Critical couplings of the finite-range well r²(1 − r²)³, from Birman–Schwinger traces

In the continuum in three dimensions, H = −∇² − g v(r) (ħ = 1, mass ½), with v(r) = r²(1 − r²)³ for r < 1 and v = 0 beyond. Bound states with ℓ = 3 appear at couplings g₁ < g₂ < …. Bound the first two from the sums Tₙ = Σⱼ gⱼ⁻ⁿ, then repeat for ℓ = 4 and for ℓ = 5.

Bounds are rounded outwards (lower ones down, upper ones up). Percentages come from the printed numbers.

At zero energy the radial function is r³f, with f″ + 8f′/r = −g v f and f(0) = 1. It joins 1/r⁴ at r = 1 when the Jost function D(g) = f(1) + f′(1)/7 vanishes. In f = Σ(−g)ⁿfₙ, with f₀ = 1, the step from v fₙ to fₙ₊₁ turns r^p into r^(p+2)/((p + 2)(p + 9)). With D = Σ(−g)ⁿdₙ, so that dₙ₊₁ = ∫₀¹ r v fₙ dr/7:

v f₀ = r² − 3r⁴ + 3r⁶ − r⁸
f₁ = r⁴/44 − r⁶/26 + r⁸/40 − r¹⁰/170
d₁ = 1/28 − 1/14 + 3/56 − 1/70 = 1/280 ≈ 0.003571429
v f₁ = r⁶/44 − 61r⁸/572 + 1193r¹⁰/5720 − 4259r¹²/19448 + 1159r¹⁴/8840 − 29r¹⁶/680 + r¹⁸/170
f₂ = r⁸/5280 − 61r¹⁰/97240 + 1193r¹²/1304160 − 4259r¹⁴/5717712 + 1159r¹⁶/3253120 − 29r¹⁸/306000 + r²⁰/91800
d₂ = 16559/3430627200 ≈ 4.826814×10⁻⁶
d₃ ≈ 3.477079×10⁻⁹, d₄ ≈ 1.559926×10⁻¹², d₅ ≈ 4.778141×10⁻¹⁶, d₆ ≈ 1.062585×10⁻¹⁹

Decimals are shown rounded, and later steps use unrounded values. D is the determinant Π(1 − g/gⱼ) of a positive kernel, so T₁ = d₁, T₂ = d₁T₁ − 2d₂, and so on by Newton's identities:

T₂ = 1/78400 − 16559/1715313600 = 19/6126120 ≈ 3.101474×10⁻⁶
T₃ = 19/1715313600 − 16559/960575616000 + 1878478031/180081992458368000 ≈ 4.269307×10⁻⁹
T₄ ≈ 1.5247526×10⁻¹¹ − 1.4970237×10⁻¹¹ + 1.2418140×10⁻¹¹ − 6.239704×10⁻¹² ≈ 6.455725×10⁻¹²
T₅ ≈ 1.005098×10⁻¹⁴, T₆ ≈ 1.581137×10⁻¹⁷

Positivity means Tₙ^(−1/n) < g₁ < Tₙ₋₁/Tₙ. By Bonferroni's inequalities, the first zero of D cut off at order n is a lower bound for odd n and an upper one for even n. A validated node count gives 631.639 < g₁ < 631.640, and brackets give each printed bound's relative error, from the middle of that interval.

n | Tₙ^(−1/n) | Tₙ₋₁/Tₙ | zero at order n
1 | 280 (56%) | none | 280 (56%)
2 | 567 (10%) | 1152 (82%) | none
3 | 616 (2.5%) | 727 (15%) | 489 (23%)
4 | 627.3 (0.69%) | 662 (4.8%) | none
5 | 630.3 (0.21%) | 643 (1.8%) | 618 (2.2%)
6 | 631.20 (0.070%) | 635.7 (0.64%) | 633.4 (0.28%)

Four traces also define a 2×2 Ritz problem, (T₁ − gT₂)(T₃ − gT₄) = (T₂ − gT₃)², or g² − 5467.132g + 3135108 = 0. Its roots G₁ ≈ 650.953 and G₂ ≈ 4816.2 give g₁ ≤ 651, 1.6 times closer than T₃/T₄, and g₂ ≤ 4817. Taking G₂⁻⁴ ≈ 1.86×10⁻¹⁵ out of T₄ raises that trace's bound from 627.355 to g₁ ≥ 627.400, which removes 1.1% of its error. Taking G₁⁻² ≈ 2.3599×10⁻⁶ out of T₂ gives g₂ ≥ 1161, which is 27% below the node count's g₂ ≈ 1583.6.

For ℓ = 4, the divisor is (p + 2)(p + 11) and D = f(1) + f′(1)/9:
v f₀ = r² − 3r⁴ + 3r⁶ − r⁸
f₁ = r⁴/52 − r⁶/30 + 3r⁸/136 − r¹⁰/190
d₁ = 1/36 − 1/18 + 1/24 − 1/90 = 1/360 ≈ 0.002777778
v f₁ = r⁶/52 − 71r⁸/780 + 1589r¹⁰/8840 − 6405r¹²/33592 + 4469r¹⁴/38760 − 489r¹⁶/12920 + r¹⁸/190
f₂ = r⁸/7072 − 71r¹⁰/148200 + 227r¹²/318240 − 915r¹⁴/1545232 + 4469r¹⁶/15504000 − 163r¹⁸/2093040 + r²⁰/110200
d₂ = 5/1612416 ≈ 3.100937×10⁻⁶
d₃ ≈ 1.918765×10⁻⁹, d₄ ≈ 7.596275×10⁻¹³
T₂ = 1/129600 − 5/806208 = 103/68023800 ≈ 1.514176×10⁻⁶
T₃ = 103/24488568000 − 1/116093952 + 193059767/33538889704320000 ≈ 1.348627×10⁻⁹
T₄ ≈ 3.746186×10⁻¹² − 4.695364×10⁻¹² + 5.329903×10⁻¹² − 3.038510×10⁻¹² ≈ 1.342215×10⁻¹²
Then g² − 7896.385g + 6805989 = 0, so 929 ≤ g₁ ≤ 985 and, from T₃, 1491 ≤ g₂ ≤ 6912.

For ℓ = 5, the divisor is (p + 2)(p + 13) and D = f(1) + f′(1)/11:
v f₀ = r² − 3r⁴ + 3r⁶ − r⁸
f₁ = r⁴/60 − r⁶/34 + 3r⁸/152 − r¹⁰/210
d₁ = 1/44 − 1/22 + 3/88 − 1/110 = 1/440 ≈ 0.002272727
v f₁ = r⁶/60 − 27r⁸/340 + 2041r¹⁰/12920 − 15273r¹²/90440 + 9307r¹⁴/90440 − 181r¹⁶/5320 + r¹⁸/210
f₂ = r⁸/9120 − 9r¹⁰/23800 + 2041r¹²/3565920 − 15273r¹⁴/31654000 + 9307r¹⁶/39070080 − 181r¹⁸/2777040 + r²⁰/130200
d₂ = 433/200559744 ≈ 2.158958×10⁻⁶
d₃ ≈ 1.169082×10⁻⁹, d₄ ≈ 4.134822×10⁻¹³
T₂ = 1/193600 − 433/100279872 = 2921/3447120600 ≈ 8.473739×10⁻⁷
T₃ = 2921/1516733064000 − 433/88246287360 + 799944881/228083560467840000 ≈ 5.263725×10⁻¹⁰
T₄ ≈ 1.19630125×10⁻¹² − 1.82944437×10⁻¹² + 2.65700363×10⁻¹² − 1.65392870×10⁻¹² ≈ 3.699318×10⁻¹³
Then g² − 10843.21g + 1.313808×10⁷ = 0, so 1282 ≤ g₁ ≤ 1390 and, from T₃, 1866 ≤ g₂ ≤ 9454.

In these two cases node counts give g₁ ≈ 940.54 and 1306.7, and g₂ ≈ 2044.5 and 2562.0, so g₂/g₁ goes from 2.51 to 2.17 and 1.96. Bargmann's 1/T₁ now falls short of g₁ by 62% and 66%, and T₂^(−1/2) by 14% and 17%. These intervals don't order the second ℓ = 3 level and the first ℓ = 5 level, which the node count puts at g ≈ 1583.6 and 1306.7.